Raising a lower bound with batches of operators: 6 electrons in 6 orbitals of the methaniminium ion with its C–N bond stretched to 2.60 Å

The methaniminium ion (CH₄N⁺, SMILES C=[NH2+]), with its C–N bond stretched from 1.26 to 2.60 Å. Bond lengths in Å: C–H4 1.09. We keep 6 electrons in 6 atom-centred combinations of RHF/cc-pVDZ orbitals, and freeze the other 10. They are 1 = sp(C→H4), 2 = s(H4), 3 = sp(C→N), 4 = p(N→C), 5 = px(N), 6 = px(C).

Let a_p and b_p remove an up and a down electron from orbital p, and E_pq = a_p†a_q + b_p†b_q. Then H = Σ h_pq E_pq + ½ Σ (pq|rs) (E_pq E_rs − δ_qr E_ps) is defined by these rounded integrals, with h_pq = h_qp and (pq|rs) = (qp|rs) = (rs|pq). Any others are set to zero. That can drop small repulsion integrals, apart from their mean field, which we add to h. With that and the rounding, this H is only a model of the active space. Energies are in millihartree.
h11 = −2602, h22 = −2039, h33 = −2605, h44 = −2499, h55 = −2334, h66 = −2398, h12 = −413, h13 = −154, h14 = 6, h23 = −105, h24 = −13, h34 = −46, h56 = 2
(11|11) = 808, (11|22) = 505, (11|33) = 548, (11|44) = 219, (11|55) = 187, (11|66) = 607, (22|22) = 812, (22|33) = 340, (22|44) = 172, (22|55) = 154, (22|66) = 377, (33|33) = 654, (33|44) = 287, (33|55) = 243, (33|66) = 540, (44|44) = 724, (44|55) = 622, (44|66) = 225, (55|55) = 676, (55|66) = 194, (66|66) = 610
(12|12) = 18, (13|13) = 47, (14|14) = 2, (16|16) = 62, (23|23) = 9, (26|26) = 4, (34|34) = 6, (36|36) = 67, (45|45) = 37
(11|12) = 13, (11|13) = 46, (11|14) = 10, (11|24) = −3, (11|34) = −17, (11|56) = −6, (22|12) = 37, (22|13) = 35, (22|14) = 6, (22|23) = −39, (22|24) = −10, (22|34) = −7, (22|56) = −2, (33|12) = −17, (33|13) = 17, (33|14) = −4, (33|23) = 24, (33|34) = −8, (33|56) = −2, (44|12) = −4, (44|13) = −6, (44|23) = 10, (44|34) = −21, (44|56) = −2, (55|12) = −3, (55|13) = −4, (55|23) = 8, (55|34) = −20, (55|56) = −3, (66|12) = −8, (66|13) = 21, (66|14) = 6, (66|23) = 11, (66|34) = −10, (66|56) = −5
(12|13) = 7, (12|23) = −4, (13|14) = −3, (13|23) = −8, (13|34) = −4, (16|26) = 2, (16|36) = 33, (16|46) = 3, (26|36) = 4, (36|45) = 3, (36|46) = 2

E₀ is the lowest energy of this finite-basis H for 6 electrons with total spin 0. ⟨H⟩ is linear in the moments γ_pq = ⟨E_pq⟩ and Γ(pq|rs) = ⟨E_pq E_rs⟩ − δ_qr γ_ps, the spin-free one- and two-electron reduced density matrices (RDMs). As H is real, we can take the state to be real, with γ_pq = γ_qp and Γ(pq|rs) = Γ(rs|pq) = Γ(qp|sr). Minimizing ⟨H⟩ over all values of the moments that meet a chosen set of necessary conditions is a semidefinite program, and gives a lower bound (the variational 2-RDM method, or bootstrap).

Our operators are the excitations E_pq, the triplet excitations M_pq = √6 b_p†a_q, the singlet pairs S_pq = b_q a_p + b_p a_q, the triplet pairs T_pq = √6 a_q a_p, the hole pairs S† and T†, and c_p = √2 a_p and c†. The square roots only clear fractions. Averaging a state over all directions of its spin leaves γ and Γ unchanged, so we always do so, for trial states too. Then γ and Γ determine the averages of our operators' products.

The N-representability conditions that we impose are:
- Sum rules, two for the number of electrons and one for the total spin: Σ γ_pp = 6, Σ_r Γ(pq|rr) = 5γ_pq and Σ_r Γ(pr|rq) = −γ_pq.
- Box bounds: 0 ≤ γ_pp ≤ 2, 0 ≤ Γ(pp|qq) ≤ 4, and any other γ is within ±1 and Γ within ±2.
- ⟨A†A⟩ ≥ 0 for each single operator A above.
- The square O†O has ⟨O†O⟩ ≥ 0 for every real combination O of the operators in a chosen basis, so that their moment matrix ⟨A†B⟩ is positive semidefinite. It has a block for each type of operator, and the constant 1 counts as type E. Complete blocks give the P (S, T), Q (S†, T†) and G (E, M) conditions.

This H is small enough to diagonalize, so we do that first. To make a trial state, we take the main kets of the exact lowest state, and optimize and round their amplitudes. This trial state, which we don't normalize, gives an upper bound. In its kets, pq creates the singlet pair a_p†b_q† + a_q†b_p†, and pp creates a_p†b_p†.
ψ = 50|12 34 56⟩ + 46|11 34 56⟩ + 41|11 44 56⟩ + 40|12 44 56⟩ + 33|22 34 56⟩ + 25|22 44 56⟩ − 20|24 33 56⟩ + 19|11 34 55⟩ + 18|13 44 56⟩ − 18|14 33 56⟩ + 18|23 44 56⟩ + 16|11 33 55⟩ + 16|12 33 55⟩ + 16|12 34 55⟩ + 14|12 36 45⟩ + 13|11 36 45⟩ + 11|22 33 55⟩ + 10|11 33 56⟩ + 10|12 33 56⟩ + 10|22 34 55⟩ + 10|22 36 45⟩ + 7|22 33 56⟩ + 6|11 44 55⟩ + 5|12 44 55⟩ − 5|14 33 55⟩ − 5|24 33 55⟩ + 4|11 24 56⟩ − 4|14 22 56⟩ + 4|16 25 34⟩ − 4|16 33 45⟩ − 4|26 33 45⟩ + 4|33 44 56⟩ + 3|13 24 56⟩ + 3|16 25 44⟩ + 3|22 44 55⟩ + |12 44 66⟩
Its energy is U ≈ −10271.030. The orbitals hold 1.08, 0.80, 0.85, 1.27, 1.07 and 0.93 electrons. By the gap we mean U minus the lower bound, and by a gain or loss a rise or fall of the lower bound. We also solve with complete blocks beforehand, and use that bound and E₀ to judge our progress and decide when to stop.

We start from 73 operators, and add 5 by a quick search that, after each solve, takes the candidate with the highest estimated gain per operator. That gives this basis:
Block E: 1, E11, E12, E13, E14, E21, E22, E23, E24, E31, E32, E33, E34, E41, E42, E43, E44, E66
Block M: M11, M12, M13, M14, M15, M21, M22, M23, M24, M31, M32, M33, M34, M35, M41, M42, M43, M44
Block S: S11, S12, S13, S14, S22, S23, S24, S33, S34, S44, S55
Block S†: S11†, S12†, S13†, S14†, S22†, S23†, S24†, S33†, S34†, S44†, S66†
Block T: T12, T13, T14, T23, T24, T34
Block T†: T12†, T13†, T14†, T23†, T24†, T34†
Block c: all but c5 and c6
Block c†: all but c5† and c6†
The bound is then −10582.

For a large molecule, one solve for each operator is too slow, so here we add batches of up to 8. A candidate is an operator or small group that would give its block a negative eigenvalue at the minimizer, and its square is that of the lowest eigenvector. In each round we shortlist up to 80 candidates, by cheap estimates that use ψ. Choices are made before rounding, and ties or very near ties are broken arbitrarily. Gains, losses and computed bounds follow from the rounded gaps, so a very small gain or loss shows as zero. Moments, matrix entries, weights and other diagnostics are each rounded from unrounded values, so they can disagree in the last digits, or show as zero when small. Numbers are computed in floating point unless they are called proved. Proved bounds are rounded outwards, and the windows between them come from the printed numbers. By the minimizer we mean the optimal moments, taken near their analytic centre if they aren't unique.

If a square averages to −v at the minimizer, forcing it up to zero should raise the bound by about kv²/2, where k is its stiffness. A new operator often gains more than that, since it allows other squares too. One extra solve gives the stiffness of every square: 1/k = gᵀ(∇²Φ)⁻¹g, where g is the gradient of that average with respect to the independent moments, and Φ = −μ Σ log det is the interior-point solver's barrier, summed over the blocks and scalar inequalities, at the central path's point with μ = gap/200.

Candidates can overlap, if they push the minimizer the same way. With C_ij = g_iᵀ(∇²Φ)⁻¹g_j, the overlap of two is C_ij/√(C_ii C_jj), and a batch's joint estimate is the maximum of w·v − wᵀCw/2 over weights w ≥ 0. We fill batches in several ways: by violation per operator, by estimate per operator, by whatever adds most to the joint estimate per operator, and by estimate within each of the two most promising blocks, if that gives a full batch that is new. To offset the factors √6, we divide the violations in blocks M, T and T† by 3 before comparing them. We then solve again for each batch and keep the best. The gains of single candidates and pairs are shown only for comparison, and the pairs are mostly those with the lowest and highest overlaps.

The dual solution is a certificate: it writes ⟨H⟩ as the bound plus nonnegative terms, such as weighted squares. A term's slack is its value in ψ, so the slacks add up to the gap and show where the bound, or ψ, falls short. In a tight certificate, an operator's square can therefore have a large weight only if the operator nearly annihilates ψ. A certificate's split into squares isn't unique, so squares that we quote in different places can come from different splits.

Round 1. The gap is 311.
Slack in each block or other part of the certificate, leaving out any that rounds to zero: box bounds 141, single operators 23, E 31, M 62, S 22, S† 28, T 2, T† 2.
The candidates in any of the batches:
add | lowest eigenvector of the enlarged matrix | eigenvalue −v | eigenvector's square in ψ | k | kv²/2 | gain
E16, E36 | 0.7 E16 + 0.7 E36 | −1.9 | 0.27 | 220 | 397 | 108
E56 | 0.7 E56 − 0.5 E66 − 0.4 E11 + 0.2 E44 + … | −2.4 | 1.0 | 7.4 | 21 | 21
E65 | 0.6 E66 − 0.6 E65 + 0.3 E11 − 0.2 E44 + … | −2.6 | 0.85 | 9.3 | 31 | 18
M25 | 0.6 M15 + 0.6 M25 + 0.5 M35 | −3.5 | 0.10 | 13 | 80 | 38
M36 | 0.7 M36 − 0.7 M35 − 0.2 M15 | −3.8 | 1.1 | 0.22 | 2 | 0
M45 | 0.7 M35 + 0.6 M45 + 0.5 M15 | −2.7 | 0.46 | 10 | 36 | 23
M54 | 0.7 M35 − 0.6 M54 + 0.4 M15 | −0.85 | 1.5 | 7.7 | 3 | 3
M55 | 0.7 M55 + 0.3 M23 + 0.2 M41 + 0.2 M21 + … | −11 | 1.5 | 1.9 | 115 | 160
M56 | 0.7 M56 − 0.4 M43 − 0.4 M33 − 0.3 M22 + … | −6.2 | 0.21 | 0.71 | 14 | 12
M65 | 0.6 M65 − 0.5 M34 − 0.4 M44 − 0.3 M22 + … | −4.6 | 0.55 | 0.75 | 8 | 6
M66 | 0.7 M66 − 0.3 M23 − 0.2 M41 − 0.2 M21 + … | −11 | 1.4 | 2.0 | 121 | 160
S56 | 0.7 S56 − 0.6 S55 − 0.2 S44 + 0.2 S34 + … | −3.0 | 0.58 | 0.47 | 2 | 3
S66 | 0.7 S66 − 0.4 S12 + 0.4 S22 + 0.2 S33 + … | −2.3 | 0.01 | 25 | 66 | 47
S55† | 0.7 S55† + 0.5 S44† + 0.5 S34† + 0.2 S33† + … | −1.9 | 0.03 | 18 | 32 | 22
S56† | 0.7 S56† + 0.5 S34† − 0.5 S66† − 0.1 S22† + … | −2.1 | 1.6 | 0.88 | 2 | 2
T15†, T35† | 0.7 T15† + 0.7 T35† | −1.5 | 1.0 | 80 | 90 | 53
Some pairs of them:
one | other | overlap | gain from both
M45 | M54 | −0.06 | 28
M45 | S56 | 0.00 | 26
M55 | M66 | 0.98 | 160
M56 | M65 | 0.89 | 12
The batches:
filled by | candidates | sum of estimates | joint estimate | gain
most violated | M66; M55; S56; E65; E56; S66; S56†; M56 | 372 | 220 | 238
highest estimates | E16, E36; M66; M55; M25; S66; T15†, T35† | 869 | 517 | 190
best joint estimate | E16, E36; M66; S66; E65; S55†; M25; M45 | 763 | 561 | 221
block M only | M66; M55; M25; M45; M56; M65; M54; M36 | 379 | 145 | 197
We keep E56, E65, M55, M56, M66, S56, S66 and S56†.

Round 2. The gap is 73.2.
Terms with most slack, taking at most one from each block: the square of E11 + 0.82 E66 + 0.81 E33 − 2.95 + … with weight 410 has 17; the square of S55 + 0.74 S44 − 0.34 S56 − 0.14 S66 + … with weight 13 has 9.
The candidates in any of the batches:
add | eigenvector | −v | in ψ | k | kv²/2 | gain
E36, E45, E54, E63 | 0.5 E54 + 0.5 E45 + 0.5 E36 + 0.5 E63 | −2.5 | 0.12 | 25 | 78 | 17.4
E36, E54 | 0.7 E36 + 0.7 E54 | −1.8 | 0.35 | 37 | 60 | 10.0
E45, E63 | 0.7 E45 + 0.7 E63 | −1.7 | 0.21 | 32 | 46 | 9.3
M64 | 0.7 M35 − 0.7 M64 + 0.1 M15 | −0.40 | 1.5 | 5.5 | 0.4 | 0.5
S26, S36 | S36 − 0.3 S26 | −0.046 | 0.087 | 540 | 0.6 | 0.8
S55† | 0.7 S55† + 0.6 S44† + 0.3 S34† + 0.1 S56† + … | −1.1 | 0.04 | 31 | 19 | 12.6
T56 | 0.7 T56 − 0.7 T34 + 0.06 T14 + 0.05 T24 + … | −3.9 | 0.15 | 3.6 | 27 | 11.8
T56† | 0.7 T34† − 0.7 T56† + … | −4.0 | 0.10 | 11 | 88 | 11.9
Some pairs of them:
one | other | overlap | gain from both
E36, E54 | E45, E63 | 0.89 | 17.4
E36, E54 | T56† | 0.73 | 11.9
M64 | T56 | −0.25 | 11.8
T56 | T56† | 0.53 | 11.9
The batches:
filled by | candidates | sum of estimates | joint estimate | gain
most violated | T56†; T56; S55†; E36, E54; E45, E63; M64 | 240.4 | 107 | 25.6
highest estimates | T56†; E36, E54; T56; E45, E63; S55†; M64 | 240.4 | 107 | 25.6
best joint estimate | T56†; S55†; E36, E45, E54, E63; S26, S36 | 185.6 | 117 | 26.2
We keep E36, E45, E54, E63, S26, S36, S55† and T56†. The new certificate has E54 in the square of E36 + 0.96 E45 + 0.5 E63 + 0.37 E54, with weight 3.4, and its cross terms with E54 supply 2.5 of the coefficient 6 of Γ(36|45) in ⟨H⟩.

Round 3. The gap is 47.0.
Slack by part: single operators 5.0, E 21.3, M 10.5, S 3.8, S† 2.9, T 1.0, T† 2.5.
Terms with most slack: the square of E11 + 0.85 E66 + 0.8 E33 − 2.98 + … with weight 398 has 17; the square of M22 + 0.99 M66 − 0.82 M13 + 0.8 M44 + … with weight 47 has 7.
The candidates in any of the batches:
add | eigenvector | −v | in ψ | k | kv²/2 | gain
E15 | 0.7 E45 + 0.6 E36 + 0.2 E63 − 0.2 E15 + … | −0.019 | 0.089 | 180 | <0.1 | 0.1
E35, E46 | 0.8 E45 + 0.4 E35 − 0.4 E46 − 0.1 E36 + … | −0.19 | 0.077 | 87 | 1.6 | 3.4
M36, M45, M46 | 0.7 M46 − 0.5 M35 + 0.4 M36 − 0.3 M45 + … | −0.72 | 0.14 | 15 | 3.9 | 4.2
M65 | 0.6 M65 − 0.4 M34 − 0.3 M44 + 0.3 M55 + … | −0.30 | 0.46 | 8.8 | 0.4 | 1.0
S16 | 0.7 S36 − 0.6 S26 + 0.5 S16 | −0.045 | 0.060 | 510 | 0.5 | 0.5
S46 | 0.9 S36 − 0.4 S46 − 0.2 S26 | −0.20 | 0.067 | 110 | 2.2 | 2.9
S35†, S36†, S45† | 0.8 S45† + 0.4 S36† + 0.4 S35† | −0.35 | 0.075 | 27 | 1.7 | 4.3
S35†, S45† | 0.9 S45† + 0.4 S35† | −0.22 | 0.043 | 110 | 2.7 | 3.8
T56 | 0.7 T56 − 0.4 T23 + 0.3 T13 + 0.3 T24 + … | −0.47 | 0.057 | 0.51 | 0.1 | 0.0
Some pairs of them:
one | other | overlap | gain from both
E15 | S46 | 0.09 | 2.9
E15 | T56 | −0.37 | 0.2
E35, E46 | S35†, S36†, S45† | 0.75 | 9.0
S46 | S35†, S45† | 0.82 | 4.2
The batches:
filled by | candidates | sum of estimates | joint estimate | gain
most violated | S46; T56; S35†, S36†, S45†; M65; E35, E46 | 6.0 | 2.7 | 9.7
highest estimates | S46; S35†, S45†; M36, M45, M46; E35, E46 | 10.4 | 5.3 | 9.1
best joint estimate | S46; M36, M45, M46; S16; S35†, S45†; E15 | 9.3 | 5.9 | 6.9
We keep E35, E46, M65, S46, S35†, S36†, S45† and T56.

Round 4. The gap is 37.3.
The off-diagonal moments that lower the minimizer's energy most, relative to ψ, are Γ(16|63) = −0.22 (−0.08 in ψ; coefficient 66 in ⟨H⟩, counting every term with this moment), Γ(11|56) = 0.58 (0.34 in ψ; coefficient −12 in ⟨H⟩) and Γ(36|36) = −0.033 (0.000 in ψ; coefficient 67 in ⟨H⟩).
The candidates in any of the batches:
add | eigenvector | −v | in ψ | k | kv²/2 | gain
E15 | 0.8 E45 − 0.4 E46 + 0.3 E63 − 0.2 E15 + … | −0.014 | 0.10 | 200 | <0.1 | 0.0
E16, E26 | 0.7 E16 + 0.5 E36 + 0.4 E26 − 0.3 E45 + … | −0.12 | 0.028 | 160 | 1.2 | 3.0
E51 | 0.7 E36 + 0.6 E46 − 0.2 E45 − 0.1 E51 + … | −0.0057 | 0.040 | 450 | <0.1 | 0.0
E53 | 0.6 E36 + 0.6 E46 − 0.3 E54 + 0.3 E53 + … | −0.033 | 0.041 | 130 | 0.1 | 0.1
E61 | 0.6 E45 − 0.5 E46 + 0.3 E54 − 0.2 E61 + … | −0.021 | 0.082 | 170 | <0.1 | 0.1
E62 | 0.5 E45 + 0.4 E54 − 0.4 E46 − 0.3 E62 + … | −0.034 | 0.087 | 140 | 0.1 | 0.1
E64 | 0.8 E45 + 0.4 E36 + 0.4 E63 − 0.1 E64 + … | −0.012 | 0.076 | 220 | <0.1 | 0.1
M25, M63 | 0.7 M15 + 0.6 M25 + 0.3 M35 + 0.1 M63 | −0.057 | 0.066 | 120 | 0.2 | 0.2
S16 | 0.6 S26 − 0.6 S36 − 0.6 S16 + 0.08 S46 | −0.067 | 0.034 | 500 | 1.1 | 1.1
S16†, S26† | 0.7 S16† + 0.5 S36† + 0.5 S26† + 0.1 S35† + … | −0.10 | 0.037 | 380 | 1.9 | 2.4
S25† | 0.9 S45† + 0.3 S35† + 0.2 S36† + 0.1 S25† | −0.0068 | 0.030 | 1500 | <0.1 | 0.1
S46† | 0.8 S45† + 0.4 S36† + 0.3 S46† + 0.2 S35† | −0.048 | 0.013 | 290 | 0.3 | 0.9
Some pairs of them:
one | other | overlap | gain from both
E15 | E64 | 0.85 | 0.2
E16, E26 | S25† | −0.18 | 3.4
E61 | E62 | 0.84 | 0.6
E61 | S16†, S26† | −0.19 | 2.6
The batches:
filled by | candidates | sum of estimates | joint estimate | gain
most violated | S16; E16, E26; S16†, S26†; S46†; E62; E53 | 4.7 | 4.0 | 5.2
highest estimates | S16; S16†, S26†; E16, E26; S46†; M25, M63 | 4.7 | 3.9 | 5.1
best joint estimate | S16; S16†, S26†; S46†; E16, E26; E15; S25† | 4.5 | 4.1 | 5.5
block E only | E16, E26; E62; E53; E61; E15; E64; E51 | 1.4 | 1.2 | 4.3
We keep E15, E16, E26, S16, S16†, S25†, S26† and S46†. The operator E26 + 1.2 E16 puts an electron into the bonding combination of s(H4) and sp(C→H4), φ2 + 1.2φ1 (where φ_p is orbital p), which already holds 1.86 electrons. So its square averages to only 0.13 in ψ, against 0.61 for E26 alone. The new certificate has E26 in the square of E36 + 0.96 E16 + 0.61 E26 + 0.24 E63 + …, with weight 13, and its cross terms with E26 supply 3.9 of the coefficient 8 of Γ(26|36) in ⟨H⟩.

With 32 operators added, the bound is −10302.8 and the gap is 31.8. We stop here, because little is left to gain in this way.

To judge what completing one block would gain, we can add up kv²/2 over the negative eigenvectors that it would have at the last minimizer:
block | lowest eigenvalue | Σ kv²/2 | gain
E | −0.12 | 1.1 | 1.2
M | −0.25 | 0.5 | 0.4
S | −0.026 | 0.1 | 0.2
S† | −0.044 | 0.2 | 0.4
T | −0.015 | <0.1 | 0.0
T† | −0.058 | 0.1 | 0.2
Completing every block, which gives all of P, Q and G, would leave a gap of 30.2. Adding the T1 and T2 conditions as well, ⟨O†O + OO†⟩ ≥ 0 for every cubic O, would leave 14.45.

The sum-of-squares certificate for the conditions that we chose, rounded to rational numbers and verified in exact arithmetic, proves E₀ ≥ −10302.8. These are some of its main squares:
weight | operator | slack
535 | E11 + 0.68 E22 + 0.66 E66 − 2.74 + … | 12.8
230 | E22 + 0.53 E12 − 0.3 E21 − 1.18 + … | 1.1
117 | E33 + 0.59 E66 − 0.57 E31 − 1.54 + … | 2.8
94 | M22 + 0.7 M66 − 0.63 M21 + 0.59 M55 + … | 1.4
41 | S13† + 0.73 S11† + 0.63 S12† + 0.6 S23† + … | 1.2
13 | M12 + 0.71 M32 + 0.68 M21 + 0.46 M23 + … | 0.6
The sum E11 + E22 counts the electrons in sp(C→H4) and s(H4) together, and that number fluctuates much less than its parts: its variance is 0.11 in ψ, against 0.44 for E11 alone.
The operator M22 − 0.9 M21 takes an electron from the antibonding combination of s(H4) and sp(C→H4), φ2 − 0.9φ1, which holds only 0.02 electrons. So its square averages to only 0.044 in ψ, against 1.7 for M22 alone.
The operator S11† + 0.9 S12† puts an electron into the bonding combination of sp(C→H4) and s(H4), φ1 + 0.9φ2, which already holds 1.86 electrons. So its square averages to only 0.18 in ψ, against 0.72 for S11† alone.

With the trial state, we have proved −10302.8 ≤ E₀ ≤ −10271.0, a window of 31.8. Our earlier diagonalization gave E₀ ≈ −10275.0, so the lower bound is off by 27.8 and the upper by 4.0.